Free energy of the spin-½ XY antiferromagnet on the checkerboard lattice with two types of bond at T = 4

The infinite checkerboard lattice has sites A and B in each cell (x,y). With a bare letter meaning cell 0, the bonds of type 1 are the translates of A–B, A–B(1,0), A–B(0,−1) and A–B(1,−1); those of type 2 are the translates of A–A(1,0) and B–B(0,1). Each site has Pauli matrices X, Y, Z, and H is the sum of XᵢXⱼ + YᵢYⱼ over bonds of type 1 and (1/2) XᵢXⱼ + (1/2) YᵢYⱼ over bonds of type 2. Bound f = −T ln tr e^(−H/T) per site.

Bounds are rounded outwards (lower ones down, upper ones up). Gaps and their scale Δ come from the printed numbers, and Δ is rounded up.

Cover the lattice with copies of a tile of N sites. The product of their Gibbs states gives Nf ≤ −T ln tr e^(−H_tile/T) + ⟨cut bonds⟩ (Gibbs–Bogoliubov). For a lower bound, put bonds related by H's symmetries in one class, and divide each coupling in the tile by the share of its class that the tiles keep. H is then the mean of that tiling's symmetric images, and as f is concave in H, Nf is at least the scaled tile's free energy.

The tile 1 = A, 2 = B has these levels, with Sᶻ = ΣZᵢ/2.
Sᶻ = 0: on ↑↓, ↓↑, [0, 2; 2, 0] gives −2, 2
Sᶻ = ±1: 0
The trace is e^(1/2) + 2 + e^(−1/2) ≈ 4.2553, and the cut bonds average zero, so f ≤ −2.8963. It lacks a class of bond, and so gives no lower bound.

The tile 1 = B(0,−1), 2 = A(−1,0), 3 = A, 4 = B, repeated by (2,0) and (1,1), has these levels.
Sᶻ = 0: on ↑↑↓↓, ↑↓↑↓, ↑↓↓↑, ↓↑↑↓, ↓↑↓↑, ↓↓↑↑, [0, 1, 2, 2, 1, 0; 1, 0, 2, 2, 0, 1; 2, 2, 0, 0, 2, 2; 2, 2, 0, 0, 2, 2; 1, 0, 2, 2, 0, 1; 0, 1, 2, 2, 1, 0] gives 1 − √33, −2, 0 (×3), 1 + √33
Sᶻ = ±1: on ↑↑↑↓, ↑↑↓↑, ↑↓↑↑, ↓↑↑↑, [0, 2, 2, 1; 2, 0, 1, 2; 2, 1, 0, 2; 1, 2, 2, 0] gives −3, −1 (×2), 5
Sᶻ = ±2: 0
The trace is e^(1.18614) + 2e^(3/4) + e^(1/2) + 4e^(1/4) + 5 + 2e^(−5/4) + e^(−1.6861) ≈ 20.0515, so f ≤ −2.9983. Scaling 1–2, 1–3, 2–3, 1–4, 2–4, 3–4 by 2 makes the trace e^(2.3723) + 2e^(3/2) + e^(1) + 4e^(1/2) + 5 + 2e^(−5/2) + e^(−3.37) ≈ 34.197, so f ≥ −3.5322.

These are the bounds from the tiles found to keep the most squared coupling, with times that leave out that search.
N | bonds kept | f ≥ | f ≤ | time
2 | 1 of 6 | – | −2.8963 | <0.01 s
4 | 6 of 12 | −3.5322 | −2.9983 | 0.01 s
6 | 9 of 18 | −3.5216 | −3.0461 | 0.02 s
8 | 14 of 24 | −3.4325 | −3.0584 | 0.03 s
10 | 18 of 30 | −3.4296 | −3.0741 | 0.1 s
12 | 23 of 36 | −3.3861 | −3.0986 | 2 s

Now order the sites by y, then x, then letter. Give each a shield, a few earlier sites, and let h be its bonds to earlier sites. By strong subadditivity, f is at least the mean over sites of ⟨h⟩ − T[S(site and shield) − S(shield)]. Each term alone is at least −T ln λmax(R), where R is e^(−h/T) traced over the site.
A has the earlier neighbours A(−1,0), B(1,−1), B(0,−1), and R has eigenvalues 2.031 (×2), 2.196 (×2), 2.295 (×2), 2.657 (×2). Its shield then grows by B(2,−1), B(−1,0), B(3,−1).
B has the earlier neighbours A, A(−1,0), B(0,−1), and R has eigenvalues 2.031 (×2), 2.196 (×2), 2.295 (×2), 2.657 (×2). Its shield then grows by B(−1,0), B(−2,0), B(1,−1).
So −2 ln(2.657 × 2.657) gives f ≥ −3.91. The Markov entropy decomposition instead minimizes that mean over density matrices that agree wherever their images under H's symmetries overlap, with shields grown to k sites. Its gap to the best tiling's f ≤ −3.0986 is given relative to Δ = 0.453, the most that the best lower bound lets f lie below −T ln 2.
k | unknown averages | f ≥ | gap/Δ | time
3 | 25 | −3.2767 | 39% | 0.2 s
4 | 108 | −3.2290 | 29% | 0.3 s
5 | 448 | −3.2272 | 28% | 2 s
6 | 1677 | −3.2255 | 28% | 21 s

These are some uncertified averages in the density matrices that attain those bounds, with a dash where none of them holds the sites.
average | k = 3 | k = 4 | k = 6
⟨XX⟩ on A, B | −0.226 | −0.202 | −0.200
⟨XX⟩ on A, A(1,0) | 0.014 | −0.015 | −0.014
⟨XX⟩ on A, B(2,−1) | −0.131 | −0.005 | −0.007
⟨XX⟩ on A(−1,0), B(2,−1) | – | −0.042 | −0.0002
⟨XX⟩ on B(1,−1), B(0,−1) | 0.549 | 0.096 | 0.074
⟨XX⟩ on B(0,−1), B(2,−1) | – | −0.030 | −0.001
⟨XX⟩ on B(0,−1), B(−1,0) | – | −0.169 | 0.038

With translations as the only lattice symmetry, k = 4 gives −3.2332. For comparison, the high-temperature series −T ln 2 − (9/4)T⁻¹ + 2T⁻² + (17/32)T⁻³ is no bound. It is set beside the bounds on f here.
T | k = 4 ≥ | tiles ≤ | series
16 | −11.224 | −11.182 | −11.223
8 | −5.799 | −5.722 | −5.794
4 | −3.229 | −3.098 | −3.202
2 | −2.160 | −1.948 | −1.945
1 | −1.911 | −1.564 | −0.412